Moment hierarchy for a Kitaev–Heisenberg–Γ-type model on the hyperhoneycomb lattice, K = (−1, −1), J = −0.3, Γ = 0.2

Spins 1/2 with Pauli matrices σ = (X, Y, Z) sit on the infinite hyperhoneycomb lattice (the three-coordinated net (10,3)-b). Its 3D cell has four sites (A1 to A4), and A4(1,0,−1) is A4 shifted by (1,0,−1) cells. Each cell's six bonds form two symmetry classes:
class 1, K₁ = −1: x-bonds A1–A4, A2–A3 (making dimers)
class 2, K₂ = −1: y-bonds A1–A2, A3–A4(1,0,−1); z-bonds A1–A2(0,1,0), A3–A4(0,0,−1) (making chains)
H = Σ K σᵞᵢσᵞⱼ + J Σ σᵢ·σⱼ + Γ Σ (σᵅᵢσᵝⱼ + σᵝᵢσᵅⱼ) counts each bond once, with J = −0.3 and Γ = 0.2. Here γ is the bond's own axis, and α and β are the other two. Bound the ground-state energy per site, e.

Bounds and proved ranges are rounded outwards (lower ends down, upper ends up). Gaps and percentages come from the printed numbers.

Let k₁, k₂ be the means of ⟨σᵞσᵞ⟩ over each class, c₁, c₂ those of ⟨σ·σ⟩ over each class and g₁, g₂ those of ⟨σᵅσᵝ + σᵝσᵅ⟩ over each class. Then e = −0.5 k₁ − k₂ − 0.15 c₁ − 0.3 c₂ + 0.1 g₁ + 0.2 g₂. A symmetry that permutes the bonds' axes permutes X, Y and Z with them, by a rotation that includes time reversal if the permutation is odd. One bond is diagonal in Bell states, with levels 1.9, 0.7, −1.7, −0.9. Term by term, e ≥ −(3/2) × 1.7 = −2.5500.

Any state bounds e from above. These repeat a unit along the given cell vectors, perhaps with commuting or disjoint gates on top, so that interval arithmetic can evaluate them on the infinite lattice.
optimized unit | repeated by | e ≤
four unentangled spins | (1,0,0) (0,1,0) (0,0,1) | −1.05 + 10⁻⁶
four spins with 6 commuting gates exp(−iθSᶻSᶻ), one a bond, in local axes | (1,0,0) (0,1,0) (0,0,1) | −1.2033
one 16-site cluster | (2,0,−1) (1,1,0) (1,−1,1) | −1.2003
one 16-site cluster joined by four 4-site gates | (2,0,−1) (1,1,0) (1,−1,1) | −1.2369

The matrix ⟨P†Q⟩ over any list of operators is positive semidefinite in every state. A ground state averaged over symmetries keeps its energy, so entries can be equated under translations and 8 point operations, and many vanish or coincide by spin symmetries and time reversal. Optimizing over the remaining entries, or moments, is a semidefinite program, whose dual certificate is verified in interval arithmetic. The list is centred on A1, with 1 included, and reach is the sum of an operator's sites' distances from the centre, in bonds. For example, with A1, A4, A2, A2(0,1,0) as sites 0 to 3, the matrix's real part includes
P \ Q | X₀ | X₁ | X₂ | iZ₀Y₃ | iZ₀Z₁
X₀ | 1 | k₁ | ⟨X₀X₂⟩ | ⟨Y₀Y₃⟩ | (1/2)g₁
X₁ | k₁ | 1 | ⟨X₁X₂⟩ | 0 | (1/2)g₁
X₂ | ⟨X₀X₂⟩ | ⟨X₁X₂⟩ | 1 | 0 | 0
iZ₀Y₃ | ⟨Y₀Y₃⟩ | 0 | 0 | 1 | ⟨Z₁Y₃⟩
iZ₀Z₁ | (1/2)g₁ | (1/2)g₁ | 0 | ⟨Z₁Y₃⟩ | 1

rung | operators added (how many) | moments | e ≥ | relative gap to −1.2369 | seconds
1 | X, Y, Z to reach 1 (12); H's own bond strings to reach 1 (15) | 25 | −1.5228 | 23% | <0.1
2 | X, Y, Z to reach 2 (30) | 115 | −1.5124 | 22% | <0.1
3 | other Pauli strings on bonds to reach 3 (36) | 391 | −1.4174 | 15% | <0.1
4 | products of spins two steps apart to reach 2 (81) | 1301 | −1.3963 | 13% | 0.7
5 | three-spin products to reach 2 (81) | 1301 | −1.3857 | 12% | 1
6 | X, Y, Z to reach 3 (66); other Pauli strings on bonds to reach 5 (84); three-spin products to reach 3 (243) | 6688 | −1.3500 | 9.1% | 39
Three-spin products live on connected triples.

Starting from rung 5's −1.3857, each group of operators is either dropped or extended by one shell, and the extensions' gains were used to choose rung 6:
operators | e ≥ if dropped | next reach (how many) | moments | e ≥ if extended
X, Y, Z | −1.4194 | 3 (66) | 2564 | −1.3718
H's own bond strings | −1.3873 | 3 (45) | 2371 | −1.3820
other Pauli strings on bonds | −1.4213 | 5 (84) | 3191 | −1.3692
products of spins two steps apart | −1.4030 | not run | – | –
three-spin products | −1.3963 | 3 (243) | 2371 | −1.3593
Dropping other Pauli strings on bonds costs most, 0.0356 or 24% of that rung's gap. Of the extensions that were run, that of three-spin products gains most, 0.0264 or 18% of that rung's gap.

Rung 6 raises the −2.5500 found by hand to −1.3500, with a separate certificate that isn't printed. So −1.3500 ≤ e ≤ −1.2369, which is 0.1869 to 0.3000 below the unentangled state's −1.05. Diagonalizing 16 sites with periods (2,0,0) (1,1,−1) (0,2,0) gives an uncertified −1.2914. Minimizing and maximizing a mean under rung 5 and e ≤ −1.2369 bounds it too.
symmetry-averaged mean | rung 6, uncertified | best trial state | proved range
k₁ | 0.523 | 0.414 | 0.091 to 0.884
k₂ | 0.524 | 0.488 | 0.247 to 0.670
c₁ | 0.653 | 0.891 | not run
c₂ | 0.656 | 0.800 | not run
g₁ | −0.896 | −1.311 | not run
g₂ | −0.901 | −0.185 | −1.250 to 0.219

At other values of Γ, rung 5 and a state with commuting gates, its repeating unit and angles chosen afresh for each row, give these bounds, beside some of the rung's uncertified means:
Γ | e ≥ | e ≤ | relative gap | g₁ | g₂
−0.4 | −1.7156 | −1.5734 | 9.0% | 1.00 | 1.00
−0.2 | −1.4205 | −1.3130 | 8.2% | 0.95 | 0.95
0 | −1.1817 | −1.0975 | 7.7% | 0.00 | 0.00
0.4 | −1.6794 | −1.3512 | 24% | −1.01 | −1.01
0.6 | −1.9877 | −1.5318 | 30% | −1.04 | −1.04
1 | −2.6156 | −2.1510 | 22% | −1.05 | −1.05